A particle in a polyomino of 21 squares

· · · · · A B ·
· C D E F G H I
· J K L M N O ·
P Q R · · · S ·
· T U · · · · ·

A to U are unit squares. Bound the lowest eigenvalue λ of the continuum −∇² in the lettered region, with ψ = 0 on its walls. How is the kinetic energy shared between the directions?

Bounds, including the ranges in percent, are rounded outwards (lower ones down, upper ones up). Gaps and those ranges come from the printed bounds.

Enlarging the region lowers λ, so the enclosing 8×5 box gives λ ≥ π²(1/64 + 1/25) ≥ 0.5489. Rounding it into a disc of the same area 21 also lowers it (Faber–Krahn), so λ ≥ 2.4048²π/21 ≥ 0.8651. Along a wall-to-wall chord of length ℓ, the kinetic energy is at least π²/ℓ² per unit probability. Summed over the axis-parallel chords through a point, 1/ℓ² is 1/49 + 1/16 = 65/784 in C, D and H; 1/36 + 1/16 = 13/144 in J, K and O; 1/49 + 1/9 = 58/441 in G; 1/36 + 1/9 = 5/36 in N; 1/16 + 1/9 = 25/144 in Q and R; 1/49 + 1/4 = 53/196 in E and F; and no less in A, B, I, L, M, P, S, T and U. So λ ≥ 65π²/784 ≥ 0.8182.

The inscribed 6×2 rectangle CDEFGHJKLMNO gives λ ≤ 5π²/18 ≤ 2.742. A better trial state mixes the normalized ground states of three rectangles, each extended by zero: u₁ on CDEFGHJKLMNO (6×2, level 2.742), u₂ on CDJKQRTU (2×4, level 3.085) and u₃ on ABGHNO (2×3, level 3.565). Where they overlap, (∫uᵢuⱼ, ∫∇uᵢ·∇uⱼ) is (0.214, 0.192) for u₁u₂; (0.290, 0.398) for u₁u₃. These are rounded to the safe side, and ψ = 10u₁ + 6u₂ + 3u₃ has ∫ψ² ≥ 188.08 and ∫|∇ψ|² ≤ 464.265, so λ ≤ 2.469.

Hersch's method gives each shared edge its own number p, and adds p∫ψ² over that edge to the energy on one side and −p∫ψ² on the other, which changes nothing in total. Each square then separates into intervals with these Robin coefficients at their ends (∞ at walls), and λ is at least the lowest square's level. The table gives each interval's two coefficients and its ground state, with rounded constants and coordinates measured within the square, and adds up the exact levels, each rounded down.

square | x ends: ground state | y ends: ground state | level ≥
A | (∞, 0.32): sin(1.75x) | (−1.31, ∞): sinh(0.995(1−y)) | 3.067 − 0.990 = 2.077
B | (−0.32, ∞): sin(1.34(1−x)) | (−0.9, ∞): sin(0.542(1−y)) | 1.783 + 0.294 = 2.077
C | (∞, −0.64): sin(1.00x) | (−0.61, ∞): sin(1.04(1−y)) | 1.005 + 1.082 = 2.087
D | (0.64, 0.07): cos(0.778x − 0.69) | (−0.45, ∞): sin(1.22(1−y)) | 0.605 + 1.479 = 2.084
E | (−0.07, 0.13): cos(0.223x + 0.30) | (−0.21, ∞): sin(1.42(1−y)) | 0.049 + 2.028 = 2.077
F | (−0.13, −0.49): cosh(0.833x − 0.16) | (0.16, ∞): sin(1.67(1−y)) | −0.694 + 2.777 = 2.083
G | (0.49, 0.39): cos(0.904x − 0.50) | (0.3, 1.31): cos(1.12y − 0.26) | 0.817 + 1.261 = 2.078
H | (−0.39, 2.81): sin(0.846(1−x) + 0.29) | (0.66, 0.9): cos(1.17y − 0.51) | 0.716 + 1.367 = 2.083
I | (−2.81, ∞): sinh(2.79(1−x)) | (∞, ∞): sin(πy) | −7.778 + 9.869 = 2.091
J | (∞, −0.39): sin(1.27x) | (−0.04, 0.61): cos(0.675y + 0.059) | 1.622 + 0.456 = 2.078
K | (0.39, 0.65): cos(0.971x − 0.38) | (0.84, 0.45): cos(1.07y − 0.67) | 0.943 + 1.137 = 2.080
L | (−0.65, 0.04): cosh(0.888(1−x) + 0.045) | (∞, 0.21): sin(1.69y) | −0.789 + 2.870 = 2.081
M | (−0.04, −0.01): cosh(0.225(1−x) − 0.045) | (∞, −0.16): sin(1.46y) | −0.051 + 2.136 = 2.085
N | (0.01, 0.26): cos(0.500x − 0.020) | (∞, −0.3): sin(1.35y) | 0.249 + 1.829 = 2.078
O | (−0.26, ∞): sin(1.39(1−x)) | (2.81, −0.66): sin(0.414y + 0.15) | 1.918 + 0.171 = 2.089
P | (∞, −2.81): sinh(2.79x) | (∞, ∞): sin(πy) | −7.778 + 9.869 = 2.091
Q | (2.81, −0.15): sin(1.07x + 0.36) | (1.29, 0.04): cos(0.968y − 0.93) | 1.140 + 0.937 = 2.077
R | (0.15, ∞): sin(1.66(1−x)) | (0.92, −0.84): sinh(0.822y + 1.4) | 2.758 − 0.676 = 2.082
S | (∞, ∞): sin(πx) | (∞, −2.81): sinh(2.79y) | 9.869 − 7.778 = 2.091
T | (∞, 0.29): sin(1.74x) | (∞, −1.29): sinh(0.960y) | 3.014 − 0.923 = 2.091
U | (−0.29, ∞): sin(1.36(1−x)) | (∞, −0.92): sin(0.486y) | 1.851 + 0.236 = 2.087

Hence λ ≥ 2.077, set by A, B, E and Q. Subdividing tightens this. Each row below uses the optimal p on its grid for the lower bound, and Rayleigh–Ritz with piecewise biquadratic functions for the upper one. Graded parts grow as 1:3:5:… from both ends.

parts per side | numbers p | functions | lower | upper | gap/upper | time
1 | 28 | 57 | 2.081 | 2.264 | 8.1% | 10 ms
2 equal | 140 | 281 | 2.148 | 2.242 | 4.2% | 30 ms
4 equal | 616 | 1233 | 2.191 | 2.235 | 2.0% | 70 ms
8 equal | 2576 | 5153 | 2.213 | 2.232 | 0.85% | 0.3 s
8 graded | 2576 | 5153 | 2.2201 | 2.2299 | 0.44% | 0.3 s
16 graded | 10528 | 21057 | 2.2268 | 2.2296 | 0.13% | 1.5 s

The certificate's 2.077 closes 89% of the gap between Faber–Krahn's 0.8651 and the upper bound 2.2296.

Let T be the ground state's kinetic energy along the x axis. Multiplying that term by t is the same as dividing lengths along the axis by √t, and the new level is at most 2.2296 + (t − 1)T.

t | lower | upper | hence
0.25 | 1.1549 | 1.1563 | T ≤ 1.44
0.64 | 1.8359 | 1.8396 | T ≤ 1.10
0.81 | 2.0542 | 2.0587 | T ≤ 0.924
1.21 | 2.3592 | 2.3641 | T ≥ 0.617
1.44 | 2.4748 | 2.4796 | T ≥ 0.557
4 | 3.2997 | 3.3043 | T ≥ 0.356

With 2.2268 ≤ λ ≤ 2.2296, T is 27% to 42% of λ along x (the best trial state has 33.4%).